Partition function of an Ising spin glass on a 2×5 square grid

Spins σ = ±1 on sites a to j have H = −ΣJσσ′ over 13 bonds.
J = 1: cd
J = −1: ab, bg, ch, ej, fg, gh, ij
J = 2: af, bc, de
J = −2: di, hi
Bound ln Z at kT = 2.

Bounds are rounded outwards (lower ones down, upper ones up), and the gaps between them come from the printed numbers.

As a trial state, keep only the tree ab, af, bc, de, di, fg, gh, hi, ij. Correlations multiply along it, with t₁ = tanh(1/2) = 0.4621 and t₂ = tanh(1) = 0.7616, so the other bonds' J⟨σσ⟩ are: bg via af, −t₁²t₂; cd via bafghi, −t₁³t₂⁴; ch via bafg, t₁³t₂²; ej via di, −t₁t₂². Gibbs–Bogoliubov adds (−t₁²t₂ − t₁t₂² + t₁³t₂² − t₁³t₂⁴)/T to 10 ln 2 + 4 ln cosh(1/2) + 5 ln cosh(1), so ln Z ≥ 9.377. Retuning the tree's correlations gives 9.432, with ij moving most, to −0.24.

If a random tree contains each bond with probability ρ, then H is the mean of tree models with couplings J/ρ, and convexity bounds ln Z from above. With the two trees
ab, af, bc, bg, ch, de, di, hi, ij
af, bc, cd, de, di, ej, fg, gh, hi
equally likely, ln Z ≤ 10 ln 2 + 9 ln cosh(1) ≤ 10.836. Weighting all spanning trees by Π|J| makes ρ = |J| times the effective resistance: it runs from about 0.51 on ch to about 0.84 on af. The unrounded values give 10.941.

Any n sites can hold Σρ ≤ n − 1, and within that limit the best ρ evens out |J|/ρ. The densest part is the whole graph, with Σ|J| = 18 for nine tree bonds. So ln Z ≤ 10 ln 2 + 9 ln cosh(1) ≤ 10.836, whatever the signs.

Splitting Z by the relative signs of some spins merges them into one, which feels the sum of their fields. Each line bounds one branch's ln Z with its own best ρ, after any constant ΣJσσ′/T among the merged spins.
d = h: field 2e − g − 4i; 9 ln 2 + ln cosh(2) + 4 ln cosh(1) + 2 ln cosh(3/4) + ln cosh(1/2) ≤ 9.9351
d = −h: field 2c + 2e + g; 9 ln 2 + 6 ln cosh(1) + 2 ln cosh(1/2) ≤ 9.0813
d = h = j: field e − g − 5i; 8 ln 2 + ln cosh(5/2) + 2 ln cosh(1) + 2 ln cosh(3/4) + 2 ln cosh(1/2) ≤ 8.98307
d = h = −j: field 3e − g − 3i; 8 ln 2 + 2 ln cosh(3/2) + 2 ln cosh(1) + 2 ln cosh(3/4) + ln cosh(1/2) ≤ 8.76027
d = −h = j: field 2c + e + g − i; 8 ln 2 + 5 ln cosh(1) + 2 ln cosh(1/2) ≤ 7.95432
d = −h = −j: field 2c + 3e + g + i; 8 ln 2 + ln cosh(3/2) + 5 ln cosh(1) + ln cosh(1/2) ≤ 8.68964
d = h = j = b: field −a + 2c + e − 2g − 5i; 7 ln 2 + ln cosh(5/2) + 4 ln cosh(1) + ln cosh(1/2) ≤ 8.5209
d = h = j = −b: field a − 2c + e − 5i; 7 ln 2 + ln cosh(5/2) + 2 ln cosh(1) + 3 ln cosh(1/2) ≤ 7.8936
d = h = −j = b: field −a + 2c + 3e − 2g − 3i; 7 ln 2 + 2 ln cosh(3/2) + 4 ln cosh(1) ≤ 8.2981
d = h = −j = −b: field a − 2c + 3e − 3i; 7 ln 2 + 2 ln cosh(3/2) + 2 ln cosh(1) + 2 ln cosh(1/2) ≤ 7.6708
d = −h = j = b: field −a + 4c + e − i; 7 ln 2 + ln cosh(2) + ln cosh(1) + 4 ln cosh(1/2) ≤ 7.0913
d = −h = j = −b: field a + e + 2g − i; 7 ln 2 + 3 ln cosh(1) + 2 ln cosh(1/2) ≤ 6.3937
d = −h = −j = b: field −a + 4c + 3e + i; 7 ln 2 + ln cosh(2) + ln cosh(3/2) + ln cosh(1) + 3 ln cosh(1/2) ≤ 7.8266
d = −h = −j = −b: field a + 3e + 2g + i; 7 ln 2 + ln cosh(3/2) + 3 ln cosh(1) + ln cosh(1/2) ≤ 7.1290
The table sums Z over these branches and those of further splits, giving each its own retuned tree for the lower bound. The spins are picked greedily for the upper bound, in an untimed search. Gaps are relative to ln Z − 10 ln 2, which by enumeration is 2.773.
spins merged | ln Z ≥ | ln Z ≤ | gap | time
dh | 9.560 | 10.290 | 26% | 0.06 s
dhj | 9.601 | 10.049 | 16% | 0.1 s
dhjb | 9.665 | 9.874 | 7.5% | 0.1 s
dhjbf | 9.704 | 9.705 | 0.036% | 0.04 s

Of four rings of 4 bonds, all are frustrated. Enumeration gives the levels −12 (×14), −10 (×30), −8 (×52), −6 (×102), … and ln Z = 9.704. Bethe's choice ρ = 1 gives 10.061, which the bounds already show to be too high. At other temperatures, without branching, ln Z is bounded as follows.
T | tree ≥ | exact | reweighted ≤
8 | 7.11 | 7.15 | 7.21
4 | 7.63 | 7.74 | 8.02
1 | 14.50 | 14.96 | 18.86
1/2 | 26.12 | 26.68 | 36.70